Binary alloy on the A15 lattice, with V₁, V₂, V₃, V₆, ε_A and ε_B

The infinite A15 lattice has sites (0,0,0), (2,2,2) of type A and (0,2,−1), (2,−1,0), (2,1,0), (0,2,1), (−1,0,2), (1,0,2) of type B, repeated with periods (4,0,0), (0,4,0) and (0,0,4), with metric R² = x² + y² + z². Each site has an occupation n = 0 or 1, and H = Σ V nᵢnⱼ, counting each pair once, with couplings labelled by symmetry class. A solute atom also costs ε_A on type A and ε_B on type B. A solute atom has n = 1, and a host atom n = 0.

class | R² | example | pairs per site
1 | 4 | (2,−1,0) to (2,1,0), B–B | 3/4
2 | 5 | (0,0,0) to (2,1,0), A–B | 3
3 | 6 | (2,1,0) to (0,2,1), B–B | 3
6 | 14 | (−2,1,0) to (1,0,2), B–B | 6

Bound the least energy per site E₀ at each concentration θ from 0 to 1, for (V₁, V₂, V₃, V₆, ε_A, ε_B) = (8, −7, 6, 3, 0, 7), (20, 9, 14, 5, 11, 0) and (12, 4, 6, −2, 0, 5).

With spatial averages θ = ⟨n⟩ and P = ⟨nᵢnⱼ⟩, the energy per site is E = (3/4)V₁P₁ + 3V₂P₂ + 3V₃P₃ + 6V₆P₆ + (1/4)ε_A θ_A + (3/4)ε_B θ_B. An inequality that holds in every state of a small cluster can be averaged over all the cluster's symmetry images. That makes it a linear constraint on these moments in any configuration, periodic or not. Below, a, b, c, … are the values on a cluster's sites, in order, and brackets give the classes of their pairs. Coexisting domains of two structures attain the chord between their points (θ, E). Kanamori's method proves a chord to be E₀ by writing E minus the chord as a sum of nonnegative terms. Overall θ = (θ_A + 3θ_B)/4.

For (8, −7, 6, 3, 0, 7), E = (21/4)θ_B + 6P₁ − 21P₂ + 18P₃ + 18P₆. A search of periodic cells suggests these structures, with moments (θ_A, θ_B, P₁, P₂, P₃, P₆):
I: the pure host; (0, 0, 0, 0, 0, 0); θ = 0, E = 0
II: solute atoms only at (0,0,0), (3,0,2), (2,2,2), with periods (4,0,0), (0,4,0), (0,0,4) (8-site cell, space group P-4m2); (1, 1/6, 0, 1/6, 0, 0); θ = 3/8, E = −21/8
III: solute atoms only where y + z ≡ 0 mod 2 (8-site cell, space group P4₂/mmc); (1, 1/3, 1/3, 1/3, 0, 0); θ = 1/2, E = −13/4
IV: host atoms only at (2,1,0), (0,2,1), (0,2,3), with periods (4,0,0), (0,4,0), (0,0,4) (8-site cell, space group Pmm2); (1, 1/2, 1/3, 1/2, 1/6, 1/6); θ = 5/8, E = 1/8
V: host atoms only where z ≡ 1 mod 2 (8-site cell, space group P4₂/mmc); (1, 2/3, 2/3, 2/3, 1/3, 1/3); θ = 3/4, E = 11/2
VI: host atoms only where x ≡ 3 mod 4 (8-site cell, space group P-4m2); (1, 5/6, 2/3, 5/6, 2/3, 2/3); θ = 7/8, E = 119/8
VII: the pure solute; (1, 1, 1, 1, 1, 1); θ = 1, E = 105/4

On the pair a (0,0,0), b (2,1,0) [types AB; in class 2], L₁ = ⟨b(1−a)⟩ = θ_B − P₂ ≥ 0.
On the 7-site cluster a (0,2,−1), b (2,−1,0), c (0,0,0), d (2,1,0), e (0,2,1), f (−1,0,2), g (1,0,2) [types BBABBBB; ae, bd, fg in class 1; ac, bc, cd, ce, cf, cg in 2; ad, bg, de, dg, ef, eg in 3; ab, af, ag, be, bf, df in 6], the integer N = a+b−c+d+e+f+g has ⟨N⟩ = −θ_A + 6θ_B and ⟨N²⟩ = θ_A + 6θ_B + 6P₁ − 12P₂ + 12P₃ + 12P₆, so N(N−1) ≥ 0 gives L₂ = θ_A + 3P₁ − 6P₂ + 6P₃ + 6P₆ ≥ 0.
Chord I–II is exact, as E + 7θ = (21/2)L₁ + (7/4)L₂ + (3/4)P₁ + (15/2)P₃ + (15/2)P₆ ≥ 0.
Chord II–III is exact, as E − (−5θ − 3/4) = 9L₁ + 2L₂ + (3/4)(1 − θ_A) + 6P₃ + 6P₆ ≥ 0.
On (0,2,−1), (−2,−1,0), (1,0,2) [types BBB; all pairs in class 6], (a+b+c−1)(a+b+c−2) ≥ 0 gives L₃ = 1 − 3θ_B + 3P₆ ≥ 0.
On (2,1,0), (0,2,1), (1,0,2) [types BBB; all pairs in class 3], (a+b+c−1)(a+b+c−2) ≥ 0 gives L₄ = 1 − 3θ_B + 3P₃ ≥ 0.
On a (0,2,−1), b (2,−1,0), c (2,1,0), d (0,2,1), e (−1,0,2), f (1,0,2) [types BBBBBB; ad, bc, ef in 1; ac, bf, cd, cf, de, df in 3; ab, ae, af, bd, be, ce in 6], N = a+b+c+d+e+f has ⟨N⟩ = 6θ_B and ⟨N²⟩ = 6θ_B + 6P₁ + 12P₃ + 12P₆, so (N−2)(N−3) ≥ 0 gives L₅ = 1 − 4θ_B + P₁ + 2P₃ + 2P₆ ≥ 0.
Chord III–IV is exact, as E − (27θ − 67/4) = 21L₁ + 2L₃ + 2L₄ + 6L₅ + (27/4)(1 − θ_A) ≥ 0.
On the sites of L₅, N = a+b+c+d+e+f has ⟨N⟩ = 6θ_B and ⟨N²⟩ = 6θ_B + 6P₁ + 12P₃ + 12P₆, so (N−3)(N−4) ≥ 0 gives L₆ = 2 − 6θ_B + P₁ + 2P₃ + 2P₆ ≥ 0.
Chord IV–V is exact, as E − (43θ − 107/4) = 21L₁ + 2L₃ + 2L₄ + 6L₆ + (43/4)(1 − θ_A) ≥ 0.
On (−2,1,0), (1,0,2) [types BB; in class 6], L₇ = ⟨(1−a)(1−b)⟩ = 1 − 2θ_B + P₆ ≥ 0.
On (2,1,0), (0,2,1) [types BB; in class 3], L₈ = ⟨(1−a)(1−b)⟩ = 1 − 2θ_B + P₃ ≥ 0.
On the sites of L₅, N = a+b+c+d+e+f has ⟨N⟩ = 6θ_B and ⟨N²⟩ = 6θ_B + 6P₁ + 12P₃ + 12P₆, so (N−4)(N−5) ≥ 0 gives L₉ = 10 − 24θ_B + 3P₁ + 6P₃ + 6P₆ ≥ 0.
Chord V–VI is exact, as E − (75θ − 203/4) = 21L₁ + 6L₇ + 6L₈ + 2L₉ + (75/4)(1 − θ_A) ≥ 0.
On (2,−1,0), (2,1,0) [types BB; in class 1], L₁₀ = ⟨(1−a)(1−b)⟩ = 1 − 2θ_B + P₁ ≥ 0.
Chord VI–VII is exact, as E − (91θ − 259/4) = 21L₁ + 18L₇ + 18L₈ + 6L₁₀ + (91/4)(1 − θ_A) ≥ 0.

The formation energies E − (105/4)θ are −399/32 (II), −131/8 (III), −521/32 (IV), −227/16 (V) and −259/32 (VI). A linear program at fixed θ also bounds E₀, starting from the range that the one-site moments leave each term alone (Fréchet's inequalities). The table gives its bound at the θ of II, III, IV, V and VI as larger clusters are admitted, and the worst gap there, relative to the 727/64 by which IV beats a random arrangement with the same θ, which has E = 735/64.

θ | 3/8 | 1/2 | 5/8 | 3/4 | 7/8 | gap
each term alone (Fréchet) | −189/32 | −63/8 | −63/8 | 7/2 | 119/8 | 70%
plus L on ≤ 3 sites | −21/4 | −21/4 | −15/8 | 7/2 | 119/8 | 23%
plus L on ≤ 6 sites | −63/16 | −13/4 | 1/8 | 11/2 | 119/8 | 12%
plus L on ≤ 7 sites | −21/8 | −13/4 | 1/8 | 11/2 | 119/8 | 0

For (20, 9, 14, 5, 11, 0), E = (11/4)θ_A + 15P₁ + 27P₂ + 42P₃ + 30P₆. The candidates are:
I: θ = 0, E = 0
VIII: solute atoms only where x ≡ 3 mod 4 (8-site cell, space group P-4m2); (0, 1/6, 0, 0, 0, 0); θ = 1/8, E = 0
IX: solute atoms on type A and host atoms on type B; (1, 0, 0, 0, 0, 0); θ = 1/4, E = 11/4
II: θ = 3/8, E = 29/4
III: θ = 1/2, E = 67/4
IV: θ = 5/8, E = 133/4
V: θ = 3/4, E = 219/4
VI: θ = 7/8, E = 333/4
VII: θ = 1, E = 467/4

Chord I–VIII is exact, as E = (11/4)θ_A + 15P₁ + 27P₂ + 42P₃ + 30P₆ ≥ 0.
On the sites of L₂, N = a+b+c+d+e+f+g has ⟨N⟩ = θ_A + 6θ_B and ⟨N²⟩ = θ_A + 6θ_B + 6P₁ + 12P₂ + 12P₃ + 12P₆, so (N−1)(N−2) ≥ 0 gives L₁₁ = 1 − θ_A − 6θ_B + 3P₁ + 6P₂ + 6P₃ + 6P₆ ≥ 0.
Chord VIII–IX is exact, as E − (22θ − 11/4) = (11/4)L₁₁ + (27/4)P₁ + (21/2)P₂ + (51/2)P₃ + (27/2)P₆ ≥ 0.
Chord IX–II is exact, as E − (36θ − 25/4) = (9/2)L₁₁ + (7/4)(1 − θ_A) + (3/2)P₁ + 15P₃ + 3P₆ ≥ 0.
On the sites of L₁, L₁₂ = ⟨(1−a)(1−b)⟩ = 1 − θ_A − θ_B + P₂ ≥ 0.
On (0,0,0), (2,1,0), (0,2,1) [types ABB; ab, ac in 2; bc in 3], (a+b+c−1)(a+b+c−2) ≥ 0 gives L₁₃ = 1 − θ_A − 2θ_B + 2P₂ + P₃ ≥ 0.
On the sites of L₅, N = a+b+c+d+e+f has ⟨N⟩ = 6θ_B and ⟨N²⟩ = 6θ_B + 6P₁ + 12P₃ + 12P₆, so (N−1)(N−2) ≥ 0 gives L₁₄ = 1 − 6θ_B + 3P₁ + 6P₃ + 6P₆ ≥ 0.
Chord II–III is exact, as E − (76θ − 85/4) = (11/2)L₁₂ + (43/4)L₁₃ + 5L₁₄ + (5/4)P₃ ≥ 0.
Chord III–IV is exact, as E − (132θ − 197/4) = 4L₄ + 15L₅ + 27L₁₂ + (13/4)(1 − θ_A) ≥ 0.
Chord IV–V is exact, as E − (172θ − 297/4) = 4L₄ + 15L₆ + 27L₁₂ + (53/4)(1 − θ_A) ≥ 0.
Chord V–VI is exact, as E − (228θ − 465/4) = 12L₈ + 5L₉ + 27L₁₂ + (109/4)(1 − θ_A) ≥ 0.
Chord VI–VII is exact, as E − (268θ − 605/4) = 30L₇ + 42L₈ + 15L₁₀ + 27L₁₂ + (149/4)(1 − θ_A) ≥ 0.
The formation energies E − (467/4)θ are −467/32 (VIII), −423/16 (IX), −1169/32 (II), −333/8 (III), −1271/32 (IV), −525/16 (V) and −605/32 (VI).

For (12, 4, 6, −2, 0, 5), E = (15/4)θ_B + 9P₁ + 12P₂ + 18P₃ − 12P₆. The candidates are:
I: θ = 0, E = 0
X: solute atoms only at (1,0,−2), (−2,−1,0), (2,5,0), (0,2,1), (3,0,2), (0,−2,3), with periods (4,4,4), (4,−4,4), (−4,4,4) (32-site cell, space group I-43d); (0, 1/4, 0, 0, 0, 1/8); θ = 3/16, E = −9/16
IX: θ = 1/4, E = 0
XI: solute atoms only at (1,0,−2), (2,2,−2), (−2,−1,0), (0,0,0), (4,0,0), (0,4,0), (2,5,0), (0,2,1), (2,−2,2), (3,0,2), (−2,2,2), (2,2,2), (0,−2,3), (0,0,4), with periods (4,4,4), (4,−4,4), (−4,4,4) (32-site cell, space group I-43d); (1, 1/4, 0, 1/4, 0, 1/8); θ = 7/16, E = 39/16
XII: host atoms only at (3,0,−2), (0,2,−1), (2,−1,0), (0,2,1), (1,0,2), (2,1,4), with periods (4,0,0), (0,4,4), (0,4,−4) (16-site cell, space group P-4n2); (1, 1/2, 1/6, 1/2, 1/6, 1/3); θ = 5/8, E = 67/8
XIII: host atoms only at (−1,0,−2), (2,−1,0), (0,2,1), (5,0,2), (0,−2,3), (2,1,4), with periods (4,4,4), (4,−4,4), (−4,4,4) (32-site cell, space group I-43d); (1, 3/4, 1/2, 3/4, 1/2, 5/8); θ = 13/16, E = 285/16
VII: θ = 1, E = 123/4

On (2,1,0), (0,−2,1), (3,0,2) [types BBB; ac in 3; ab, bc in 6], (a−b+c)(a−b+c−1) ≥ 0 gives L₁₅ = θ_B + P₃ − 2P₆ ≥ 0.
Chord I–X is exact, as E + 3θ = 6L₁₅ + (3/4)θ_A + 9P₁ + 12P₂ + 12P₃ ≥ 0.
On (2,−1,0), (2,1,0), (−1,0,2) [types BBB; ab in 1; ac, bc in 6], (a+b−c)(a+b−c−1) ≥ 0 gives L₁₆ = θ_B + P₁ − 2P₆ ≥ 0.
On a (1,0,−2), b (0,2,−1), c (−2,−1,0), d (2,−1,0), e (0,0,0), f (2,1,0), g (0,2,1), k (−1,0,2), l (1,0,2) [types BBBBABBBB], add these lines, whose means follow the arrows:
  −2e → −2θ_A
  3c + b − d − 2(a + f + l) → −3θ_B
  2df + bg + kl → 4P₁
  2(ae + de + ef + el) → 8P₂
  4ad + 3dl + 2(ab + af + fl) + ck + gk + gl → 16P₃
  −(bk + bl + cg + cl + dg + dk) − 2(ac + bc) → −10P₆
  2al − 2cd → 0, in a further class 7, with R² = 16
Over 2⁹ states the least sum is −2, so L₁₇ = 2 − 2θ_A − 3θ_B + 4P₁ + 8P₂ + 16P₃ − 10P₆ ≥ 0.
Chord X–IX is exact, as E − (9θ − 9/4) = (3/8)L₁₆ + (9/8)L₁₇ + (33/8)P₁ + 3P₂ ≥ 0.
On a (0,2,−1), b (0,0,0), c (−2,1,0), d (2,1,0), e (0,2,1), f (−1,0,2), g (1,0,2) [types BABBBBB], add:
  −2b → −2θ_A
  −(a + c + d + f + g) − 2e → −7θ_B
  ae + fg → 2P₁
  2be + ab + bc + bd + bf + bg → 7P₂
  ac + ad + ce + cf + de + dg + ef + eg → 8P₃
Over 2⁷ states the least sum is −2, so L₁₈ = 2 − 2θ_A − 7θ_B + 2P₁ + 7P₂ + 8P₃ ≥ 0.
Chord IX–XI is exact, as E − (13θ − 13/4) = (23/8)L₁₆ + (5/8)L₁₇ + L₁₈ + (13/8)P₁ ≥ 0.
On the tetrahedron a (2,−1,0), b (2,1,0), c (1,0,2), d (3,0,2) [types BBBB; ab, cd in 1; ac, ad, bc, bd in 3], N = a+b+c+d has ⟨N⟩ = 4θ_B and ⟨N²⟩ = 4θ_B + 4P₁ + 8P₃, so (N−1)(N−2) ≥ 0 gives L₁₉ = 1 − 4θ_B + 2P₁ + 4P₃ ≥ 0.
On a (2,−1,0), b (0,0,0), c (4,0,0), d (2,1,0), e (1,0,2), f (3,0,2) [types BAABBB], add:
  −2(b + c) → −4θ_A
  −2(e + f) − 3(a + d) → −10θ_B
  ad + ef → 2P₁
  ab + ac + bd + be + cd + cf → 6P₂
  ae + af + de + df → 4P₃
Over 2⁶ states the least sum is −5, so L₂₀ = 5 − 4θ_A − 10θ_B + 2P₁ + 6P₂ + 4P₃ ≥ 0.
On a (0,−2,−1), b (0,2,−1), c (−2,−1,0), d (2,−1,0), e (0,0,0), f (−2,1,0), g (2,1,0), k (0,2,1), l (−1,0,2), m (1,0,2) [types BBBBABBBBB], add:
  −2e → −2θ_A
  2(a + b) − 2(f + g) → 0
  2(bk + lm) + cf + dg → 6P₁
  ce + de + ef + eg → 4P₂
  2(ac + ad + kl + km) → 8P₃
  −2(al + am + bc + bd + ck + cm + dk + dl) → −16P₆
  cd + fg − 2ab → 0, in class 7
  cg + df − 2ak → 0, in a further class 8, with R² = 20
Over 2¹⁰ states the least sum is −3, so L₂₁ = 3 − 2θ_A + 6P₁ + 4P₂ + 8P₃ − 16P₆ ≥ 0.
Chord XI–XII is exact, as E − ((95/3)θ − 137/12) = (3/4)L₁₂ + 2L₁₅ + (35/24)L₁₉ + (37/24)L₂₀ + (1/2)L₂₁ ≥ 0.
On the sites of L₁₉, N = a+b+c+d has ⟨N⟩ = 4θ_B and ⟨N²⟩ = 4θ_B + 4P₁ + 8P₃, so (N−2)(N−3) ≥ 0 gives L₂₂ = 3 − 8θ_B + 2P₁ + 4P₃ ≥ 0.
Chord XII–XIII is exact, as E − ((151/3)θ − 277/12) = 12L₁₂ + 4L₁₅ + 2L₁₆ + (7/2)L₂₂ + (7/12)(1 − θ_A) ≥ 0.
Chord XIII–VII is exact, as E − (69θ − 153/4) = 12L₈ + 9L₁₀ + 12L₁₂ + 6L₁₅ + (21/4)(1 − θ_A) ≥ 0.
The formation energies E − (123/4)θ are −405/64 (X), −123/16 (IX), −705/64 (XI), −347/32 (XII) and −459/64 (XIII).

The searches whose results were kept took 2 s.